Is there a complete gap above band 2 of a rectangular lattice with plane group p2mg?

An atom in the infinite continuum has H = −∇² + V with

V = −0.5 cos y − 0.2 sin x sin 2y.

The coordinates are the phases bᵢ·r of the cell's reciprocal basis, so ∇² = ∂x² + 0.75∂y², with energies in units of ħ²b₁²/2m. Reciprocal vectors G = (h, j) have integer entries, and |G|² = h² + 0.75j². Bound Δ = min E₃(k) − max E₂(k), over the whole Brillouin zone of the primitive cell.

Bounds are rounded outwards (lower ones down, upper ones up), and squared distances are rounded up. Percentages and bounds on Δ come from the printed numbers, unless marked “before rounding” or “by slope”.

Term by term V ≥ −(0.5×1 + 0.2×1) = −0.7, and subdividing the cell proves V ≥ v = −0.608. Treated as separate oscillators (uncertified), the wells give Δ ≈ 0.57.

well at (in units of π) | per primitive cell | V | curvatures κ | quanta √(2κ) | lowest level
(1/2, 0.15) | 2 | −0.607 | 0.164, 0.823 | 0.573, 1.28 | 0.320

Symmetry and time reversal leave 1/4 of the zone, a quadrilateral with corners Γ = (0, 0), Y = (0, 1/2), X = (1/2, 0) and S = (1/2, 1/2), where |k|² ≤ 7/16. Plane waves up to a cutoff give upper bounds. On the rest H(k) ≥ d(G) = (|G| − |k|max)² − 0.608. If every d exceeds 1.1, subtracting Σ V|G⟩⟨G|V/(d − 1.1) over them (Schur) gives a lower matrix, whose levels below 1.1 are lower bounds at every k. Where a coarse search puts the edges, the two matrices give:

G² up to | waves | least d | E₂ at Γ | E₃ at (3/10, 1/2)
3 | 11 | (√4 − 0.661)² − 0.608 ≈ 1.2 | [0.610, 0.711] | [0.418, 0.481]
6.75 | 23 | (√7 − 0.661)² − 0.608 ≈ 3.3 | [0.7081, 0.7099] | [0.47839, 0.47927]
13 | 51 | (√15.75 − 0.661)² − 0.608 ≈ 10.3 | [0.709202, 0.709203] | [0.478804, 0.478805]

With 51 waves, the symmetry points and corners show that Δ ≤ 0.637 − 0.709 = −0.072:

k | levels for V = 0 | lower bands, roughly | E₂ | E₃
Γ | 0, 3/4 (×2) | −0.15 | [0.709, 0.710] | [0.855, 0.856]
Y | 3/16 (×2), 19/16 (×4) | −0.10 | [0.385, 0.386] | [0.894, 0.895]
X | 1/4 (×2), 1 (×4) | 0.10 | [0.103, 0.104] | [0.959, 0.960]
S | 7/16 (×4) | 0.15 | [0.148, 0.149] | [0.636, 0.637]

In between, use that H(k) − |k|² is affine in k. Cut the domain into six cells and freeze the two lowest states of each centre. Their top Ritz value is at least E₂ and convex in k, so the corners prove E₂ ≤ 0.781:

corners | top Ritz value there
Γ, Y, S | 0.781, 0.395, 0.626
Γ, (1/8, 0), (1/8, 1/8) | 0.780, 0.646, 0.620
(1/8, 0), (1/4, 0), (1/8, 1/8) | 0.616, 0.418, 0.623
(1/8, 1/8), (1/4, 0), (1/4, 1/4) | 0.621, 0.423, 0.443
(1/4, 0), X, (1/4, 1/4) | 0.418, 0.109, 0.449
(1/4, 1/4), X, S | 0.436, 0.140, 0.209

For E₃, cut the domain afresh, and in each cell add to the lower matrix a large multiple of the projector on the centre's two lowest states. That has rank two, so the least eigenvalue μ is still at most E₃. For any point c, μ − |k − c|² is concave in k, so its least value at the corners bounds the whole cell. With rounded entries this gives E₃ ≥ 0.440, as the worst cell keeps the better bound that the same test gave on a larger cell, from which it was cut:

corners | μ there | c | squared distance to c | least difference | bound kept from a larger cell
Γ, (0, 1/4), (1/4, 1/4) | 0.804, 0.868, 0.444 | (1/4, 1/4) | 0.110, 0.063, 0 | 0.444 | –
Γ, X, S | 0.705, 0.945, 0.551 | (0.34, 0.34) | 0.203, 0.113, 0.045 | 0.502 | –
(0, 1/4), Y, (1/4, 1/4) | 0.870, 0.894, 0.439 | (1/4, 1/4) | 0.063, 0.110, 0 | 0.439 | 0.440 on Γ, Y, (1/4, 1/4)
(1/8, 3/8), Y, (1/4, 1/2) | 0.657, 0.894, 0.463 | (1/4, 1/2) | 0.028, 0.063, 0 | 0.463 | –
(1/4, 1/4), (1/8, 3/8), (1/4, 1/2) | 0.452, 0.649, 0.467 | (0.25, 0.34) | 0.007, 0.017, 0.020 | 0.445 | –
(1/4, 1/4), (1/4, 1/2), S | 0.534, 0.443, 0.621 | (1/4, 1/2) | 0.047, 0, 0.063 | 0.443 | –

Conversely, E₂ ≥ 0.709202 at Γ and E₃ ≤ 0.466080 at (17/64, 1/2), found by the bisection below, so Δ ≤ −0.243122. The slack is the distance to that, as a share of its size. Now bisect the worst cell repeatedly, each half keeping its parent's bound if that is better. Here the corner values and distances aren't rounded. For comparison, the last column uses only that √(E + 0.608) has slope at most 1 in k, with at least as many cells.

cells | max E₂ ≤ | min E₃ ≥ | Δ ≥ | slack | time | Δ ≥, by slope
2 + 2 | 0.864 | 0.162 | −0.702 | 189% | 7 ms | −1.425
6 + 6 | 0.781 | 0.440 | −0.341 | 40% | 31 ms | −0.822
24 + 24 | 0.7100 | 0.4619 | −0.2481 | 2.0% | 0.1 s | −0.423
100 + 100 | 0.709203 | 0.466066 | −0.243137 | 0.0062% | 0.6 s | −0.285

So −0.243137 ≤ Δ ≤ −0.243122, and the bands overlap. Before rounding, the cutoff's uncertainty in the two levels behind the upper bound makes up 6.7% of this interval. Discarding the cells whose bounds rule them out puts the maximum within 0.002 of Γ and the minimum within 0.0087 of (17/64, 1/2), up to symmetry, so the overlap is indirect. The symmetry points and corners alone overestimate Δ by at least 0.636 − 0.71 + 0.2431 = 0.1691.

The same proof at other depths gives:

V scaled by | max E₂ | min E₃ | Δ
0.5 | [0.748, 0.749] | [0.445, 0.447] | [−0.304, −0.301]
1 | [0.709202, 0.709203] | [0.466066, 0.466080] | [−0.243137, −0.243122]
1.5 | [0.622, 0.624] | [0.486, 0.488] | [−0.138, −0.134]
2 | [0.468, 0.469] | [0.490, 0.491] | [0.021, 0.023]

The gap opens between 1.5 and 2 times this depth.